Shooting with a truncated series for a quartic-plus-sextic potential in three dimensions

(a) A particle in three dimensions has H = −∇² + V with V = r⁶/4 + r⁴/2 (ħ²/2m = 1). E₀ is its lowest energy with angular momentum ℓ = 1. Enclose E₀ with a few terms of a Taylor series.
(b) As in (a), with ℓ = 2.
(c) As in (a), with ℓ = 3.

(a) Writing ψ = rYf(r), with Y a spherical harmonic, makes f a radial function in 5 dimensions, with ∇²f = f″ + 4f′/r and weight r⁴.

Solve (H − E)Pφ = 0 by a series P = Σcₙrⁿ with c₀ = 1, and cut it off, leaving (H − E)Pφ = Rφ. If P > 0 and R ≥ 0, Barta's inequality gives E₀ ≥ E. If R ≤ 0 up to a first zero of P, then Pφ cut off there is a trial state, and E₀ ≤ E.

With E = 6 and φ = e^(−5r²/4), n(n + 3)cₙ = (5n − 7/2)cₙ₋₂ − (25/4)cₙ₋₄ + (1/2)cₙ₋₆ + (1/4)cₙ₋₈. So c₂ = (13/2)/10 = 13/20 and c₄ = (429/40 − 25/4)/28 = 179/1120. Stopping there,
  P = 179r⁴/1120 + 13r²/20 + 1 > 0
  R = 179r¹⁰/4480 + 543r⁸/2240 − 1899r⁶/4480 + 1507r⁴/2240 = r⁴(r² − 3/2)²(179r²/4480 + 1507/5040) + 2551r⁸/40320 + 20603r⁶/53760 ≥ 0
so E₀ ≥ 6.

With E = 8 and φ = e^(−r²), n(n + 3)cₙ = (4n − 6)cₙ₋₂ − 4cₙ₋₄ + (1/2)cₙ₋₆ + (1/4)cₙ₋₈. So c₂ = 2/10 = 1/5, c₄ = (2 − 4)/28 = −1/14 and c₆ = (−9/7 − 4/5 + 1/2)/54 = −37/1260. Stopping there,
  P(2) = 1 + 4/5 − 8/7 − 592/315 < 0
  −R = 37r¹²/5040 + 41r¹⁰/1260 − 83r⁸/630 + 23r⁶/180 = r⁶(r² − 3/2)²(37r²/5040 + 55/1008) + 311r⁸/20160 + 101r⁶/20160 ≥ 0 up to r = 2
so E₀ ≤ 8.

So 6.00 ≤ E₀ ≤ 8.00, a gap of 28% of the height above the bottom of the well. Numerically (uncertified) E₀ ≈ 7.151. On the same scale the lower bound misses it by 16%, and the upper by 12%.

(b) Writing ψ = r²Yf(r), with Y a spherical harmonic, makes f a radial function in 7 dimensions, with ∇²f = f″ + 6f′/r and weight r⁶.

With E = 21/2 and φ = e^(−3r²/2), n(n + 5)cₙ = (6n − 3/2)cₙ₋₂ − 9cₙ₋₄ + (1/2)cₙ₋₆ + (1/4)cₙ₋₈. So c₂ = (21/2)/14 = 3/4 and c₄ = (135/8 − 9)/36 = 7/32. Stopping there,
  P = 7r⁴/32 + 3r²/4 + 1 > 0
  R = 7r¹⁰/128 + 19r⁸/64 − 43r⁶/32 + 83r⁴/64 = r⁴(r² − 2)²(7r²/128 + 239/960) + (4/15)r⁴(r² − 17/16)² ≥ 0
so E₀ ≥ 21/2 = 10.5.

With E = 12 and φ = e^(−5r²/4), n(n + 5)cₙ = (5n − 9/2)cₙ₋₂ − (25/4)cₙ₋₄ + (1/2)cₙ₋₆ + (1/4)cₙ₋₈. So c₂ = (11/2)/14 = 11/28, c₄ = (341/56 − 25/4)/36 = −1/224 and c₆ = (−51/448 − 275/112 + 1/2)/66 = −309/9856. Stopping there,
  P(3) = 1 + 99/28 − 81/224 − 225261/9856 < 0
  −R = 309r¹²/39424 + 331r¹⁰/19712 − 11509r⁸/39424 + 12589r⁶/19712 = r⁶(r² − 3)²(309r²/39424 + 629/9856) + 403r⁸/19712 + 181r⁶/2816 ≥ 0 up to r = 3
so E₀ ≤ 12.

So 10.50 ≤ E₀ ≤ 12.00, a gap of 13% of the height above the bottom of the well. Numerically (uncertified) E₀ ≈ 11.121. On the same scale the lower bound misses it by 5.6%, and the upper by 7.9%.

(c) Writing ψ = r³Yf(r), with Y a spherical harmonic, makes f a radial function in 9 dimensions, with ∇²f = f″ + 8f′/r and weight r⁸.

With E = 14 and φ = e^(−3r²/2), n(n + 7)cₙ = (6n + 1)cₙ₋₂ − 9cₙ₋₄ + (1/2)cₙ₋₆ + (1/4)cₙ₋₈. So c₂ = 13/18 and c₄ = (325/18 − 9)/44 = 163/792. Stopping there,
  P = 163r⁴/792 + 13r²/18 + 1 > 0
  R = 163r¹⁰/3168 + 449r⁸/1584 − 983r⁶/792 + 1279r⁴/792 = r⁴(r² − 2)²(163r²/3168 + 577/1584) + r⁸/8 + r⁶/99 + 125r⁴/792 ≥ 0
so E₀ ≥ 14.

With E = 33/2 and φ = e^(−5r²/4), n(n + 7)cₙ = (5n − 4)cₙ₋₂ − (25/4)cₙ₋₄ + (1/2)cₙ₋₆ + (1/4)cₙ₋₈. So c₂ = 6/18 = 1/3, c₄ = (16/3 − 25/4)/44 = −1/48 and c₆ = (−13/24 − 25/12 + 1/2)/78 = −17/624. Stopping there,
  P(3) = 1 + 3 − 27/16 − 4131/208 < 0
  −R = 17r¹²/2496 + 47r¹⁰/2496 − 607r⁸/2496 + 361r⁶/832 = (17/2496)r⁸(r² − 3)² + (25/468)r⁶(r² − 57/20)² + 47r¹⁰/7488 ≥ 0 up to r = 3
so E₀ ≤ 33/2 = 16.5.

So 14.00 ≤ E₀ ≤ 16.50, a gap of 16% of the height above the bottom of the well. Numerically (uncertified) E₀ ≈ 15.569. On the same scale the lower bound misses it by 10%, and the upper by 6.0%.